BH₂⁶⁺ as a scalene triangle: a lower bound from the local energy of a combination of Slater functions

An electron moves around these fixed nuclei, with positions (x, y, z) in bohr:
  1: charge 5 at (−0.004, 0, 0)
  2: charge 1 at (0.225, 0.161, 0)
  3: charge 1 at (0.294, −0.209, 0)
E is the ground-state energy. In atomic units, without the constant repulsion between the nuclei, H = −∇²/2 + V, where V is the sum over the nuclei of −(charge)/(distance from the nucleus). Write Δ for ∇².
A variational calculation with many Gaussians gives E ≈ −18.380 (computed). The task is to prove a lower bound without a basis set.

Terms that are alike share a coefficient, and are written as sums:
  Σ is over all the nuclei
  Σ_A is over nucleus 1
  Σ_B is over nucleus 2
  Σ_C is over nucleus 3
  Σ_K is over the pair (1, 2), 0.28 apart
  Σ_L is over the pair (1, 3), 0.36 apart
  Σ_M is over the pair (2, 3), 0.38 apart
Inside a sum, a is the electron's distance from the first nucleus and b from the second. So |∇a| = 1 and Δa = 2/a, and c = ∇a·∇b is the cosine of the angle between the directions to the two nuclei. Also r² = x² + y² + z².

For a positive function P, which may have cusps but no kink across a surface, the local energy of φ = P is
  W = Hφ/φ = V − ΔP/(2P).
For any state ψ, integration by parts gives ⟨ψ|H − W|ψ⟩ = ∫|∇ψ − ψ∇φ/φ|²/2 ≥ 0, so E ≥ inf W (Barta's inequality). If P is a linear combination of fixed functions, W ≥ a given bound is one linear constraint on the coefficients for each point, so the best bound comes from linear programs, and needs no integrals. Only a few constraints are active. Adding a multiple of f to P changes W at the rate ((V − W)f − Δf/2)/P. The sum of these rates, weighted by the active constraints' Lagrange multipliers, is the rate at which the best bound starts to change, so it gives the coefficient's sign. The exception is an f that outgrows P far away, as a negative coefficient would then make P negative. Limits are for ε → 0⁺. Where W diverges, the constraint is that its leading coefficient is not negative, and the rates are those of that coefficient. The rates use the printed coefficients. Multipliers and optimized values are only computed. The multipliers add up to 1, apart from those where W diverges, and negligible ones are left out. “Proved” means that P > 0 and W ≥ the bound were verified for all configurations by interval arithmetic on boxes, with 1/r as a coordinate far away, and with each pole bounded through its coefficient. Proved bounds are rounded down, and the gaps and their percentages come from the bounds and E as printed.

Far away, W tends to −k²/2 if P falls off as exp(−kr), so the bound can only approach E if k ≤ √(−2E) ≈ 6.06. Start with equal orbitals on all the nuclei, P = Σ(exp(−5.5a)). At a nucleus, W has a pole with coefficient 5.5/P minus the charge. For one nucleus of each kind:
  nucleus 1: P ≈ 1.350, coefficient −0.926
  nucleus 2: P ≈ 1.341, coefficient 3.101
  nucleus 3: P ≈ 1.261, coefficient 3.362
A negative pole leaves W unbounded below, so this gives no bound.

Each new term comes from a scan of simple ones, with exponents and constants sized from the variational calculation. Every candidate in turn is added, with all the coefficients roughly optimized, and is set aside if that fails or makes them very large. One of the rest is picked by how close its bound comes to the computed E, with a penalty for a long formula. The other candidates shown are sampled afterwards, favouring those that gain, but leaving out any that beat it or nearly tie. Pairs of the candidates shown are tried too, though some may be skipped. A pair is kept only if it looks clearly better than those tried that include the term picked and have no tiny coefficient. The search also tries dropping a term that it added earlier. These tries are reported only when they are adopted.

Round 1. About 130 candidates are tried for a term βf, including these:
  f = Σ_A(a exp(−5.5a)), Δf = Σ_A((2/a − 22 + 30.25a) exp(−5.5a)). It outgrows P far away, so β ≥ 0.
  f = Σ_K(exp(−5.5a)/(1 + b)), Δf = Σ_K((−11/(a(1 + b)) + 30.25/(1 + b) − 2/(b(1 + b)²) + 11c/(1 + b)² + 2/(1 + b)³) exp(−5.5a)).
  f = Σ_A(exp(−5.5a)/(1 + a)), Δf = Σ_A((−11/(a(1 + a)) + 30.25/(1 + a) − 2/(a(1 + a)²) + 11/(1 + a)² + 2/(1 + a)³) exp(−5.5a)).
  f = Σ_C(a² exp(−10a)), Δf = Σ_C((6 − 60a + 100a²) exp(−10a)).
  f = Σ_L((a − b) exp(−5.5a)), Δf = Σ_L((2/a − 2/b − 22 + 11b/a + 30.25a − 30.25b + 11c) exp(−5.5a)).
  f = Σ_L((a − b)² exp(−2.75a − 2.75b)), Δf = Σ_L((4(a − b)/a − 5.5(a − b)²/a − 4(a − b)/b − 5.5(a − b)²/b + 4(1 − c) + 15.125(1 + c)(a − b)²) exp(−2.75a − 2.75b)).
With all the coefficients optimized again:
  f | best β | bound
  Σ_A(a exp(−5.5a)) | no bound
  Σ_K(exp(−5.5a)/(1 + b)) | 9.1 | −21.8
  Σ_A(exp(−5.5a)/(1 + a)) | 6.1 | −23.4
  Σ_C(a² exp(−10a)) | no bound
  Σ_L((a − b) exp(−5.5a)) | −1.5 | −34.8
  Σ_L((a − b)² exp(−2.75a − 2.75b)) | 7.9 | −38.4
Keep Σ_K(exp(−5.5a)/(1 + b)), so that P = Σ(exp(−5.5a)) + β Σ_K(exp(−5.5a)/(1 + b)).
With β = 9, E ≥ −21.8 is proved, which leaves a gap of 3.4 to the computed E.
At the optimum, the active constraint is:
  (1) (0.13, −0.15, 0), 0.17 from nucleus 3: multiplier 1

Round 2. About 130 candidates are tried for a term γf, including these:
  f = Σ_L(exp(−4.4a − 1.1b)), Δf = Σ_L((−8.8/a − 2.2/b + 1.21(17 + 8c)) exp(−4.4a − 1.1b)).
  f = x exp(−10√(0.05 + r²)), Δf = (100r²x/(0.05 + r²) + 10r²x/((0.05 + r²)√(0.05 + r²)) − 50x/√(0.05 + r²)) exp(−10√(0.05 + r²)).
  f = Σ_B(a² exp(−5.5a)), Δf = Σ_B((6 − 33a + 30.25a²) exp(−5.5a)). It outgrows P far away, so γ ≥ 0.
  f = Σ_K(exp(−1.1a − 4.4b)), Δf = Σ_K((−2.2/a − 8.8/b + 1.21(17 + 8c)) exp(−1.1a − 4.4b)).
  f = Σ_L(exp(−2.75a − 2.75b)), Δf = Σ_L((−5.5/a − 5.5/b + 15.125(1 + c)) exp(−2.75a − 2.75b)).
With all the coefficients optimized again:
  f | rate at (1) | best γ | bound
  Σ_L(exp(−4.4a − 1.1b)) | 1.1 | 6.0 | −19.6
  x exp(−10√(0.05 + r²)) | 0.088 | 9.7 | −21.2
  Σ_B(a² exp(−5.5a)) | −0.026 | no gain (meaning under about 1% of what is left to gain)
  Σ_K(exp(−1.1a − 4.4b)) | −0.35 | −1.2 | −21.2
  Σ_L(exp(−2.75a − 2.75b)) | 1.9 | 5.6 | −20.0
Keep Σ_L(exp(−4.4a − 1.1b)), so that P = Σ(exp(−5.5a)) + β Σ_K(exp(−5.5a)/(1 + b)) + γ Σ_L(exp(−4.4a − 1.1b)).
With γ = 6 and β = 16, E ≥ −19.6 is proved, which leaves a gap of 1.2.
At the optimum, the active constraints are:
  (1) (−0.14, −0.05, 0), 0.14 from nucleus 1: multiplier 0.76
  (2) (0.34, 0, 0.06), 0.21 from nucleus 2: multiplier 0.24

Round 3. So far k = 5.5. Try other values in P = Σ(exp(−ka)) + β Σ_K(exp(−ka)/(1 + b)) + γ Σ_L(exp(−0.8ka − 0.2kb)), optimizing the coefficients for each:
  k = 4.3: no bound
  k = 4.8: no bound
  k = 5.2: −20.95
  k = 5.5: −19.58
  k = 5.6: −19.63
  k = 6: −20.71
So k stays at 5.5.

Round 4. About 130 candidates are tried for a term δf, including these:
  f = Σ_K(exp(−7.5a − 7.5b)), Δf = Σ_K((−15/a − 15/b + 112.5(1 + c)) exp(−7.5a − 7.5b)).
  f = Σ_C(a exp(−5.5a)), Δf = Σ_C((2/a − 22 + 30.25a) exp(−5.5a)). It outgrows P far away, so δ ≥ 0.
  f = Σ_B(exp(−5.5a)), Δf = Σ_B((30.25 − 11/a) exp(−5.5a)).
  f = Σ_L(b exp(−5.5a)), Δf = Σ_L((2/b − 11b/a + 30.25b − 11c) exp(−5.5a)). It outgrows P far away, so δ ≥ 0.
  f = Σ_M(a² exp(−5.5b)), Δf = Σ_M((6 − 11a²/b + 30.25a² − 22ac) exp(−5.5b)). It outgrows P far away, so δ ≥ 0.
  f = Σ_K(exp(−5.5a)/(0.3 + b)), Δf = Σ_K((−11/(a(0.3 + b)) + 30.25/(0.3 + b) − 2/(b(0.3 + b)²) + 11c/(0.3 + b)² + 2/(0.3 + b)³) exp(−5.5a)).
With all the coefficients optimized again:
  f | rates at (1), (2) | weighted sum | best δ | bound
  Σ_K(exp(−7.5a − 7.5b)) | −0.12, −0.15 | −0.13 | −2.9 | −19.29
  Σ_C(a exp(−5.5a)) | −0.074, 0.18 | −0.013 | no gain
  Σ_B(exp(−5.5a)) | −0.28, 0.64 | −0.059 | no gain
  Σ_L(b exp(−5.5a)) | 0.21, −0.15 | 0.12 | 1.3 | −19.49
  Σ_M(a² exp(−5.5b)) | −0.042, −0.32 | −0.11 | no gain
  Σ_K(exp(−5.5a)/(0.3 + b)) | −0.23, −0.33 | −0.25 | −1.2 | −19.26
Keep Σ_K(exp(−5.5a)/(0.3 + b)), so that P = Σ(exp(−5.5a)) + β Σ_K(exp(−5.5a)/(1 + b)) + γ Σ_L(exp(−4.4a − 1.1b)) + δ Σ_K(exp(−5.5a)/(0.3 + b)).
With δ = −1.2, γ = 5 and β = 14, E ≥ −19.29 is proved, which leaves a gap of 0.91.
At the optimum, the active constraints are:
  (1) (0.25, 0.01, 0), 0.15 from nucleus 2: multiplier 0.51
  (2) (−0.13, −0.04, 0), 0.13 from nucleus 1: multiplier 0.49

Round 5. About 130 candidates are tried for a term ηf, including these:
  f = Σ_L(ab exp(−7.5a − 7.5b)), Δf = Σ_L((2a/b + 2b/a − 15a(2 + c) − 15b(2 + c) + 2c + 112.5ab(1 + c)) exp(−7.5a − 7.5b)).
  f = Σ_M((a + b) exp(−2.75a − 2.75b)), Δf = Σ_M((2/a − 5.5(a + b)/a + 2/b − 5.5(a + b)/b − 11(1 + c) + 15.125(1 + c)(a + b)) exp(−2.75a − 2.75b)). It outgrows P far away, so η ≥ 0.
  f = Σ_C(a exp(−5.5a)). It outgrows P far away, so η ≥ 0.
  f = Σ_K(exp(−2.75a − 5.5b)), Δf = Σ_K((−5.5/a − 11/b + 7.5625(5 + 4c)) exp(−2.75a − 5.5b)).
  f = Σ_M((a − b)² exp(−2.75a − 2.75b)), Δf = Σ_M((4(a − b)/a − 5.5(a − b)²/a − 4(a − b)/b − 5.5(a − b)²/b + 4(1 − c) + 15.125(1 + c)(a − b)²) exp(−2.75a − 2.75b)).
With all the coefficients optimized again:
  f | rates at (1), (2) | weighted sum | best η | bound
  Σ_L(ab exp(−7.5a − 7.5b)) | 0.0085, 0.00059 | 0.0046 | 57 | −19.11
  Σ_M((a + b) exp(−2.75a − 2.75b)) | −0.30, −0.22 | −0.26 | no gain
  Σ_C(a exp(−5.5a)) | 0.037, −0.11 | −0.035 | no gain
  Σ_K(exp(−2.75a − 5.5b)) | 0.68, −0.26 | 0.22 | 3.8 | −19.00
  Σ_M((a − b)² exp(−2.75a − 2.75b)) | −0.28, −0.011 | −0.15 | −1.4 | −19.14
Keep Σ_K(exp(−2.75a − 5.5b)), so that P = Σ(exp(−5.5a)) + β Σ_K(exp(−5.5a)/(1 + b)) + γ Σ_L(exp(−4.4a − 1.1b)) + δ Σ_K(exp(−5.5a)/(0.3 + b)) + η Σ_K(exp(−2.75a − 5.5b)).
With η = 4, δ = −5, γ = 7.4 and β = 28.3, E ≥ −19.01 is proved, which leaves a gap of 0.63.
At the optimum, the active constraints are:
  (1) (0.3, −0.05, 0.15), 0.22 from nucleus 3: multiplier 0.49
  (2) (−0.12, −0.01, 0), 0.12 from nucleus 1: multiplier 0.4
  (3) (0.13, 0.09, 0), 0.12 from nucleus 2: multiplier 0.11

Round 6. About 120 candidates are tried for a term ζf, including these:
  f = Σ_K(ab exp(−7.5a − 7.5b)), Δf = Σ_K((2a/b + 2b/a − 15a(2 + c) − 15b(2 + c) + 2c + 112.5ab(1 + c)) exp(−7.5a − 7.5b)).
  f = Σ_L(exp(−5.5a)/(0.3 + b)), Δf = Σ_L((−11/(a(0.3 + b)) + 30.25/(0.3 + b) − 2/(b(0.3 + b)²) + 11c/(0.3 + b)² + 2/(0.3 + b)³) exp(−5.5a)).
  f = Σ_M((b − a) exp(−5.5b)), Δf = Σ_M((−2/a + 2/b − 22 + 11a/b − 30.25a + 30.25b + 11c) exp(−5.5b)).
  f = x² exp(−10√(0.05 + r²)), Δf = (2 + 100r²x²/(0.05 + r²) + 10r²x²/((0.05 + r²)√(0.05 + r²)) − 70x²/√(0.05 + r²)) exp(−10√(0.05 + r²)).
  f = Σ_L((a² − b²) exp(−10a)), Δf = Σ_L((−60a + 20b²/a + 100a² − 100b² + 40bc) exp(−10a)).
With all the coefficients optimized again:
  f | rates at (1), (2), (3) | weighted sum | best ζ | bound
  Σ_K(ab exp(−7.5a − 7.5b)) | 0.0014, 0.00071, 0.0066 | 0.0017 | 23 | −18.97
  Σ_L(exp(−5.5a)/(0.3 + b)) | −0.011, −0.11, −0.19 | −0.070 | no gain
  Σ_M((b − a) exp(−5.5b)) | 0.36, 0.0013, 0.10 | 0.19 | 0.71 | −18.91
  x² exp(−10√(0.05 + r²)) | 0.0098, 0.0026, 0.0024 | 0.0061 | 36 | −18.87
  Σ_L((a² − b²) exp(−10a)) | 0.031, −0.20, 0.070 | −0.057 | −5.4 | −18.88
Keep x² exp(−10√(0.05 + r²)), so that P = Σ(exp(−5.5a)) + β Σ_K(exp(−5.5a)/(1 + b)) + γ Σ_L(exp(−4.4a − 1.1b)) + δ Σ_K(exp(−5.5a)/(0.3 + b)) + η Σ_K(exp(−2.75a − 5.5b)) + ζx² exp(−10√(0.05 + r²)).
With ζ = 40, η = 5, δ = −6.4, γ = 9.8 and β = 37.1, E ≥ −18.89 is proved, which leaves a gap of 0.51.

In all, P = Σ(exp(−5.5a)) + 37.1 Σ_K(exp(−5.5a)/(1 + b)) + 9.8 Σ_L(exp(−4.4a − 1.1b)) − 6.4 Σ_K(exp(−5.5a)/(0.3 + b)) + 5 Σ_K(exp(−2.75a − 5.5b)) + 40x² exp(−10√(0.05 + r²))
gives E ≥ −18.89. The gap is 2.8% of the binding energy, −E.